Sturmian bounds for H₄³⁺ as a piece of the body-centred cubic lattice

Nuclei 1–4, each of charge 1, are fixed at (0,0,1), (1,1,0), (2,2,1) and (3,3,2), in units of 1.5/√3. An electron in ℝ³, at distances r₁, …, r₄ from them, has H = −½Δ − 1/r₁ − 1/r₂ − 1/r₃ − 1/r₄ in atomic units. We enclose its ground energy E.

Bounds are rounded outwards (lower ones down, upper ones up), and the ratios Mv/v up for E's lower bound and down for its upper one. Gaps and percentages of −E come from the printed bounds.

The point group is Cs, and no two sites are equivalent. The table gives the distances Rᵢⱼ, the potential of the other charges Zⱼ, and ⟨H⟩ (rounded up) in each nucleus's own 1s orbital. Distances, overlaps and matrices are shown rounded, but used unrounded.
site | to 1 | to 2 | to 3 | to 4 | Σ Zⱼ/Rᵢⱼ | 1s energy
1 | 0 | 1.5 | 2.45 | 3.77 | 1.34 | −1.74
2 | 1.5 | 0 | 1.5 | 3 | 1.67 | −1.99
3 | 2.45 | 1.5 | 0 | 1.5 | 1.74 | −2.06
4 | 3.77 | 3 | 1.5 | 0 | 1.26 | −1.67
Site 3 gives E ≤ −2.06, and merging all 4 units of charge gives E ≥ −8.

In the inner product of −½Δ + k²/2, k/rᵢ = Σₙ Pᵢₙ/n, where Pᵢₙ projects on the n² Sturmians of shell n about site i (hydrogen orbitals, all with exponent k). So H ≥ −k²/2 exactly when K = Σ ZᵢPᵢₙ/n is at most k (Birman–Schwinger). Past shell N, replacing 1/n by 1/(N+1) raises K and gives a lower bound on E, while replacing it by 0 gives an upper bound. As Σₙ Pᵢₙ = 1, either leaves a finite matrix.

For N = 1, K ≤ 2 + ½Σ ZᵢPᵢ₁, and that sum's nonzero eigenvalues are those of Mᵢⱼ = S(Rᵢⱼ)Zⱼ, with the overlap S(R) = (1+kR)e^(−kR). For a positive v, the top one lies between the least and greatest (Mv)ᵢ/vᵢ (Collatz–Wielandt). At k = 2.6, S(1.5) = 0.099, S(2.45) = 0.013, S(3) = 0.0036 and S(3.77) = 0.00059. Here are M and a v:
M | 1 | 2 | 3 | 4 | v | Mv/v
1 | 1 | 0.099 | 0.013 | 0.001 | 2 | 1.169
2 | 0.099 | 1 | 0.099 | 0.004 | 3 | 1.168
3 | 0.013 | 0.099 | 1 | 0.099 | 3 | 1.174
4 | 0.001 | 0.004 | 0.099 | 1 | 2 | 1.155
So K ≤ 2 + 1.174/2 ≤ 2.6, and E ≥ −3.38.
For the upper bound, K ≥ Σ ZᵢPᵢ₁. At k = 1.55, S(1.5) = 0.325, S(2.45) = 0.108, S(3) = 0.054 and S(3.77) = 0.020. Here are M and a v:
M | 1 | 2 | 3 | 4 | v | Mv/v
1 | 1 | 0.325 | 0.108 | 0.020 | 2 | 1.668
2 | 0.325 | 1 | 0.325 | 0.054 | 3 | 1.577
3 | 0.108 | 0.325 | 1 | 0.325 | 3 | 1.613
4 | 0.020 | 0.054 | 0.325 | 1 | 2 | 1.588
So K reaches 1.577 ≥ 1.55, and E ≤ −1.20125.

More shells, with k tuned, give these bounds in interval arithmetic. Only functions invariant under Cs are needed, as the ground state is positive.
N | functions | tail 4/(N+1) | lower | upper | gap/(−E) | time
1 | 4 | 2 | −3.35 | −1.25 | 92% | 50 ms
2 | 16 | 4/3 | −2.53 | −1.73 | 35% | 40 ms
3 | 40 | 1 | −2.37 | −2.06 | 14% | 40 ms
4 | 80 | 4/5 | −2.32 | −2.20 | 5.2% | 50 ms
6 | 224 | 4/7 | −2.299 | −2.271 | 1.2% | 0.1 s
8 | 480 | 4/9 | −2.294 | −2.281 | 0.57% | 0.4 s
12 | 1456 | 4/13 | −2.2907 | −2.2866 | 0.18% | 4.0 s
13 | 1820 | 2/7 | −2.2904 | −2.2871 | 0.14% | 7.8 s
From N = 8 to 13 the gap falls like N^−2.8. The upper bound passes site 3's −2.06 by N = 4. An uncertified Ritz calculation in 208 Gaussians gives −2.2891.

A cut only misprices the weight beyond it. Here, uncertified, are the N = 13 trial state's weights ⟨Pᵢₙ⟩ in percent, the Gaussians' ⟨1/rᵢ⟩ = −∂E/∂Zᵢ, and the same derivative of the N = 2 lower bound.
site | n=1 | 2 | 3 | 4 | 5 | n>5 | ⟨1/rᵢ⟩ | at N=2
1 | 12.9 | 24.9 | 31.2 | 17.8 | 6.3 | 6.9 | 0.609 | 0.839
2 | 42.5 | 33.3 | 15.1 | 5.4 | 1.6 | 2.1 | 0.950 | 1.16
3 | 48.2 | 29.2 | 16.2 | 3.1 | 1.5 | 1.8 | 0.999 | 1.14
4 | 7.9 | 18.1 | 28.8 | 23.4 | 11.3 | 10.5 | 0.517 | 0.736
So ⟨−½Δ⟩ ≈ −2.289 + 0.609 + 0.950 + 0.999 + 0.517 ≈ 0.79. Cutting only some sites from 8 shells to 2 drops the lower bound from −2.294 to −2.398 for {4} (4.5% of −E), −2.364 for {1} (3.1%), −2.315 for {2} (0.92%) and −2.310 for {3} (0.70%).

Multiplying every length by t, at N = 8, with the nuclear repulsion U ≥ 3.006/t:
t | E | gap/(−E) | E + U at least
0.25 | [−4.9576, −4.9531] | 0.091% | 7.06
0.5 | [−3.5087, −3.5023] | 0.18% | 2.50
0.75 | [−2.7566, −2.7479] | 0.32% | 1.25
1 | [−2.294, −2.281] | 0.57% | 0.712
1.25 | [−1.979, −1.963] | 0.82% | 0.425
1.5 | [−1.751, −1.731] | 1.2% | 0.253
2 | [−1.446, −1.414] | 2.3% | 0.0570
E rises with t (Lieb–Simon), so each row's lower bound holds out to the next, starting from −8 at t = 0. That keeps E + U above hydrogen's −0.5 for all t ≤ 2.